Frustrating spins 1 on a pair of butterflies linked at the bodies

All 8 sites have spin s = 1. H = Σ J Sᵢ·Sⱼ over 12 bonds:
J = 4 on 2–6, 5–6
J = 1 on 1–3, 1–4, 2–3, 2–4, 5–7, 5–8
J = x on 1–2, 1–5, 6–7, 6–8
As x rises from 0, bound the first point x* at which the ground state's total spin changes.

Bounds are rounded outwards (lower ones down, upper ones up), and the intercepts and slopes of the states' lines are rounded up. Percentages come from the printed bounds.

Write H = A + xB. For x ≤ 0, Lieb–Mattis applies to the sublattices {1,2,5} and {3,4,6,7,8}, of spins 3×1 = 3 and 5×1 = 5, so S = 2. Let E be the lowest energy with S = 2, and F that of the other 8 sectors. Certified diagonalization (<0.1 s) gives, at x = 0:
S | multiplets | energy ≥ | slope ⟨B⟩ ≤
0 | 91 | −17.559 | 1.596
1 | 232 | −18.314 | 2.226
2 | 280 | −19.069 | 2.986
3 | 238 | −17.433 | 2.442
4 | 154 | −14.911 | 2.111
5 | 76 | −11.602 | 1.756
The 3 sectors left out have energy ≥ −7.464.

Split B into solvable pieces, with S(…) summing spins:
  S₁·S(2,5) ≥ −1×(2 + 1) = −3
  S₆·S(7,8) ≥ −1×(2 + 1) = −3
So B ≥ −3 − 3 = −6. By Weyl, F ≥ −18.314 − 6x while E's state at x = 0 gives E ≤ −19.068 + 2.986x, so x* ≥ 0.754/8.986 ≥ 0.0839.

E and F are concave, so they lie above their chords and below their states' lines ⟨A⟩ + x⟨B⟩. The spin holds while one of E's lines is under F's chords, and has changed once one of F's lines is under E's chords. A coarse scan first finds the spin changed at x = 1, so start there.
x = 1: E ≥ −17.082 with line −16.975 − 0.106x, and F ≥ −17.323 (S = 1) with line −16.624 − 0.698x.
  −19.068 + 2.986x minus F's chord is −0.754 at 0 and 1.241 at 1, so x* ≥ 1×0.754/1.995 ≥ 0.37.
  −16.624 − 0.698x minus E's chord is 2.445 at 0 and −0.24 at 1, so x* ≤ 1×2.445/2.685 ≤ 0.92.
x = 0.5: E ≥ −17.737 with line −18.856 + 2.241x, and F ≥ −17.449 (S = 1) with line −18.008 + 1.121x.
  [0, 0.5] is safe: at worst, at 0.5, −17.735 < −17.449.
  −18.856 + 2.241x minus F's chord is −0.2865 at 0.5 and 0.708 at 1, so x* ≥ 0.5 + 0.5×0.2865/0.9945 ≥ 0.64.
  −16.624 − 0.698x minus E's chord is 0.764 at 0.5 and −0.24 at 1, so x* ≤ 0.5 + 0.5×0.764/1.004 ≤ 0.89.
x = 0.8: E ≥ −17.199 with line −18.159 + 1.202x, and F ≥ −17.262 (S = 1) with line −17.326 + 0.082x.
  −18.159 + 1.202x minus F's chord is −0.109 at 0.5 and 0.0646 at 0.8, so x* ≥ 0.5 + 0.3×0.109/0.1736 ≥ 0.688.
  −17.326 + 0.082x minus E's chord is 0.452 at 0.5 and −0.0614 at 0.8, so x* ≤ 0.5 + 0.3×0.452/0.5134 ≤ 0.765.
x = 0.73: E ≥ −17.295 with line −18.411 + 1.531x, and F ≥ −17.277 (S = 1) with line −17.529 + 0.348x.
  [0.5, 0.73] is safe: at worst, at 0.73, −17.293 < −17.277.
  −18.411 + 1.531x minus F's chord is −0.01637 at 0.73 and 0.0758 at 0.8, so x* ≥ 0.73 + 0.07×0.01637/0.09217 ≥ 0.7424.
  −17.529 + 0.348x minus E's chord is 0.02004 at 0.73 and −0.0516 at 0.8, so x* ≤ 0.73 + 0.07×0.02004/0.07164 ≤ 0.7496.
x = 0.755: E ≥ −17.2576 with line −18.3304 + 1.4211x, and F ≥ −17.2688 (S = 1) with line −17.4602 + 0.2537x.
  −18.3304 + 1.4211x minus F's chord is −0.015997 at 0.73 and 0.0113305 at 0.755, so x* ≥ 0.73 + 0.025×0.015997/0.0273275 ≥ 0.7446.
  −17.4602 + 0.2537x minus E's chord is 0.020001 at 0.73 and −0.0110565 at 0.755, so x* ≤ 0.73 + 0.025×0.020001/0.0310575 ≤ 0.7461.

So 0.7446 ≤ x* ≤ 0.7461. The width is 0.20% of the lower end, and Weyl's bound reached 11% of that end. To first order in x, S = 1 would cross at (−18.314 + 19.069)/(2.986 − 2.226) ≈ 0.993. Classical spins start to cant near 0.422. Further diagonalization finds a ground state with S = 1 at x = 0.748 and 1; S = 0 at x = 1.5, 2, 3, 5 and 10.